The anatomy of a DQG certificate for the thioformaldehyde radical cation (H₂CS⁺) with C–S at 2.3 Å, (11e, 10o)

The model geometry is planar C2v, with these bond lengths in Å: C–S 1.59; each C–H 1.11. Angle: H1–C–H2 118°. From there C–S is set to 2.3 Å, the pieces moving rigidly. H is the Coulomb Hamiltonian of 11 electrons in the 10 natural orbitals of a ²B₂ CASSCF/cc-pVDZ solution, with 6 inner orbitals (4 a₁, 1 b₁, 1 b₂) kept full. This finite model is defined by its integrals in double precision, and its lower bounds say nothing about the continuum.

Orbitals (C2v labels; main atomic weights):
1 (a₁): S 3s
2 (a₁): σ(C–H); C 2s 53%, H 1s 37%
3 (b₂): σ(C–H); C 2p 59%, H 1s 39%
4 (a₁): σ(C–S); S 3p 54%, C 2p 36%
5 (b₁): π(C–S); S 3p 75%, C 2p 25%
6 (b₂): S 3p
7 (b₁): π*(C–S); C 2p 75%, S 3p 24%
8 (a₁): σ*(C–S); S 3p 44%, C 2p 39%
9 (b₂): σ*(C–H); H 1s 58%, C 2p 37%
10 (a₁): σ*(C–H); H 1s 57%, C 2s 25%

The determinant Φ with occupations |2222210000⟩ and unpaired spins up lies at −436.0591 hartree. E is H's lowest doublet eigenvalue, in millihartree (mEh) from there, and −E will be called the correlation energy. Which spin and symmetry blocks of the D, Q and G conditions carry the lower bound, and which squares hold its slack?

Energy bounds are rounded outwards (lower ones down, upper ones up). The gaps and percentages that follow come from the printed numbers, except the channels' shares in Φ and Ψ, which are rounded to add up to 100%.

⟨H⟩ is linear in the one- and two-electron density matrices (the moments), so its minimum under conditions that every state obeys is a lower bound, here certified in interval arithmetic. The minimizing moments are called the optimum. With annihilators a, occupations n = a†a and their total N, ⟨B†B⟩ ≥ 0 for any linear combination B of monomials aa (D), a†a† (Q) or a†a (G). For aaa (T1) or a†aa (T2), the three-electron terms cancel in ⟨B†B + BB†⟩ ≥ 0. T2′ is ⟨B†B + CC†⟩ ≥ 0, where C is of type a†aa and B adds single annihilators to it. The moments are averaged over the doublet (Φ's and Ψ's below, too), and obey the sum rules ⟨S²⟩ = 3/4 and ⟨X(N − 11)⟩ = 0 for X = 1 or a†a. So the 11 electrons form 35/2 singlet and 75/2 triplet pairs, and the 9 holes 12 and 24. The singlet operators are P(p,q) = (a_p↑a_q↓ + a_q↑a_p↓)/√2, P(p,p) = a_p↑a_p↓ and C(p,q) = (a†_p↑a_q↑ + a†_p↓a_q↓)/√2, and the triplets are represented by R(p,q) = a_p↑a_q↑ and M(p,q) = a†_p↑a_q↓. Each condition thus splits into a singlet and a triplet channel, which are matrices with a row for each operator.

Full CI (7,028 ²B₂ functions) gives a state Ψ with the leading weights |2222210000⟩ 0.776, |2222111000⟩ 0.050, |2222012000⟩ 0.049, |2221111100⟩ 0.046, |2220210200⟩ 0.023, |2221210100⟩ 0.010 and occupations 1.997, 1.978, 1.973, 1.870, 1.769, 1.001, 0.236, 0.135, 0.022, 0.020. Another doublet lies only about 43 mEh higher, so an optimum may resemble a mixture of states more than Ψ. Ψ proves E ≤ −163.33 and is numerically exact, so a lower bound's gap to that is its own slack. DQG gives E ≥ −202.0 in 0.8 s, a gap of 38.67 mEh, or 24% of the correlation energy.

The multipliers found write H − L = Σ w B†B, with L the bound and w ≥ 0 in mEh, up to the sum rules and the spin average. So in Φ the squares add up to −L = 202 mEh. These are the largest, with the leading terms of each normalized B (all such details are uncertified).
block | terms of B that annihilate Φ | its other terms | w | ⟨B†B⟩ in Φ | product
G singlet A₁ | 0.40 C(4,8) + 0.30 C(9,9) + 0.29 C(5,7) + … | 0.30 C(2,2) − 0.29 C(6,6) + 0.27 C(3,3) − 0.24 C(1,1) + 0.19 C(7,5) + … | 1480 | 0.067 | 99.2
G singlet A₁ | 0.69 C(3,9) − 0.48 C(2,10) + 0.24 C(10,10) + … | 0.18 C(3,3) + 0.15 C(2,2) − 0.12 C(4,4) + 0.09 C(9,3) − 0.09 C(1,1) + … | 809 | 0.018 | 14.6
Q singlet A₁ | 0.87 P†(2,2) + 0.35 P†(3,3) + 0.14 P†(4,4) + … | 0.11 P†(7,7) + 0.07 P†(8,8) + 0.07 P†(10,10) + 0.06 P†(9,9) + 0.03 P†(8,10) | 346 | 0.027 | 9.34
G triplet A₁ | 0.64 M(2,10) − 0.63 M(3,9) + 0.22 M(2,2) + … | 0.08 M(9,3) − 0.06 M(10,2) − 0.06 M(7,5) − 0.04 M(10,4) − 0.04 M(8,4) + … | 568 | 0.016 | 9.09
That is 65% of the sum.

In Ψ they add up to the gap, and the bound would be exact if every B annihilated Ψ. These are the largest there.
block | terms of B that annihilate Φ | its other terms | w | ⟨B†B⟩ in Ψ | product
G singlet A₁ | 0.40 C(4,8) + 0.30 C(9,9) + 0.29 C(5,7) + … | 0.30 C(2,2) − 0.29 C(6,6) + 0.27 C(3,3) − 0.24 C(1,1) + 0.19 C(7,5) + … | 1480 | 0.0044 | 6.51
G singlet B₁ | 0.66 C(2,7) + 0.44 C(2,5) − 0.25 C(4,5) + … | 0.08 C(7,2) − 0.06 C(8,5) + 0.05 C(10,5) − 0.04 C(7,4) | 270 | 0.0089 | 2.40
G singlet A₁ | 0.69 C(3,9) − 0.48 C(2,10) + 0.24 C(10,10) + … | 0.18 C(3,3) + 0.15 C(2,2) − 0.12 C(4,4) + 0.09 C(9,3) − 0.09 C(1,1) + … | 809 | 0.0023 | 1.86
Q singlet A₁ | 0.87 P†(2,2) + 0.35 P†(3,3) + 0.14 P†(4,4) + … | 0.11 P†(7,7) + 0.07 P†(8,8) + 0.07 P†(10,10) + 0.06 P†(9,9) + 0.03 P†(8,10) | 346 | 0.0054 | 1.87
That is 33% of the sum.

Each channel's share of those two sums, over all its squares before rounding, and the bound without it:
channel | rows | in Φ | in Ψ | E ≥ without it | factor on the gap
D singlet | 55 | 6% | 5% | −207.5 | ×1.14
D triplet | 45 | < 1% | 4% | −205.7 | ×1.10
Q singlet | 55 | 14% | 15% | −250.3 | ×2.25
Q triplet | 45 | < 1% | 4% | −202.5 | ×1.01
G singlet | 100 | 67% | 53% | −1603 | ×37.2
G triplet | 100 | 13% | 19% | −219.0 | ×1.44

Without the G singlet, the optimum violates G, for example on orbitals 5 [π(C–S)] and 7 [π*(C–S)]. Take B₁ = a†₇↓a₅↓ and B₂ = a†₅↑a₇↑.
rounded mean of | Ψ | optimum
B₁†B₁ = n₅↓(1−n₇↓) = n₅↓ − n₅↓n₇↓ | 0.859 | 0.114
B₂†B₂ = (1−n₅↑)n₇↑ = n₇↑ − n₅↑n₇↑ | 0.092 | 0.052
B₁†B₂ = a†₅↓a₇↓a†₅↑a₇↑ = a†₅↑a†₅↓a₇↓a₇↑ | −0.209 | −0.198
In the last column the cross term's size exceeds the Cauchy–Schwarz limit √(0.114×0.052) = 0.077. For B = B₁ + B₂, ⟨B†B⟩ = 0.114 + 0.052 − 2×0.198 = −0.230, against 0.533 in Ψ.

Without the Q singlet, the optimum violates Q, for example on orbital 6 [S 3p]. For B = a†₆↑a†₆↓, B†B = (1−n₆↑)(1−n₆↓) = 1 − n₆↑ − n₆↓ + n₆↑n₆↓ has the rounded mean 0.000 in Ψ, but −0.071 in that optimum.

Without the G triplet, the optimum violates G, for example on orbitals 4 [σ(C–S)] and 8 [σ*(C–S)]. Take B₁ = a†₄↑a₄↓ and B₂ = a†₈↑a₈↓.
rounded mean of | Ψ | optimum
B₁†B₁ = (1−n₄↑)n₄↓ = n₄↓ − n₄↑n₄↓ | 0.035 | 0.018
B₂†B₂ = (1−n₈↑)n₈↓ = n₈↓ − n₈↑n₈↓ | 0.036 | 0.012
B₁†B₂ = a†₄↓a₄↑a†₈↑a₈↓ = a†₄↓a†₈↑a₈↓a₄↑ | −0.019 | −0.036
In the last column the cross term's size exceeds the Cauchy–Schwarz limit √(0.018×0.012) = 0.015. For B = B₁ + B₂, ⟨B†B⟩ = 0.018 + 0.012 − 2×0.036 = −0.042, against 0.033 in Ψ.

Without the D singlet, the optimum violates D, for example on orbitals 5 [π(C–S)] and 7 [π*(C–S)]. Take B₁ = a₅↓a₅↑ and B₂ = a₇↓a₇↑.
rounded mean of | Ψ | optimum
B₁†B₁ = n₅↑n₅↓ | 0.832 | 0.723
B₂†B₂ = n₇↑n₇↓ | 0.065 | 0.032
B₁†B₂ = a†₅↑a†₅↓a₇↓a₇↑ | −0.209 | −0.230
In the last column the cross term's size exceeds the Cauchy–Schwarz limit √(0.723×0.032) = 0.152. For B = B₁ + 3B₂, ⟨B†B⟩ = 0.723 + 9×0.032 − 6×0.230 = −0.369, against 0.163 in Ψ.

Without the D triplet, the optimum violates D, for example on orbitals 3 [σ(C–H)] and 9 [σ*(C–H)]. For B = a₉↑a₃↑, B†B = n₃↑n₉↑ has the mean 0.002 in Ψ, but −0.003 in that optimum.

Dropping a single symmetry block of G gives these lower bounds, and factors on the gap.
symmetry | rows | singlet | triplet
A₁ | 38 | −1574 (×36.5) | −218.1 (×1.42)
A₂ | 12 | −202.5 (×1.01) | −202.1 (×1.00)
B₁ | 20 | −209.2 (×1.19) | −202.4 (×1.01)
B₂ | 30 | −214.1 (×1.31) | −203.6 (×1.04)

Adding three-index channels to DQG, one at a time:
added | rows | E ≥ | gap closed | seconds
T1 doublet | 330 | −184.1 | 46% | 1.4
T1 quartet | 120 | −198.7 | 8.5% | 0.5
T2′ doublet | 1010 | −168.88 | 86% | 7.2
T2′ quartet | 450 | −188.2 | 36% | 1.3
all four | 1910 | −168.63 | 86% | 9.6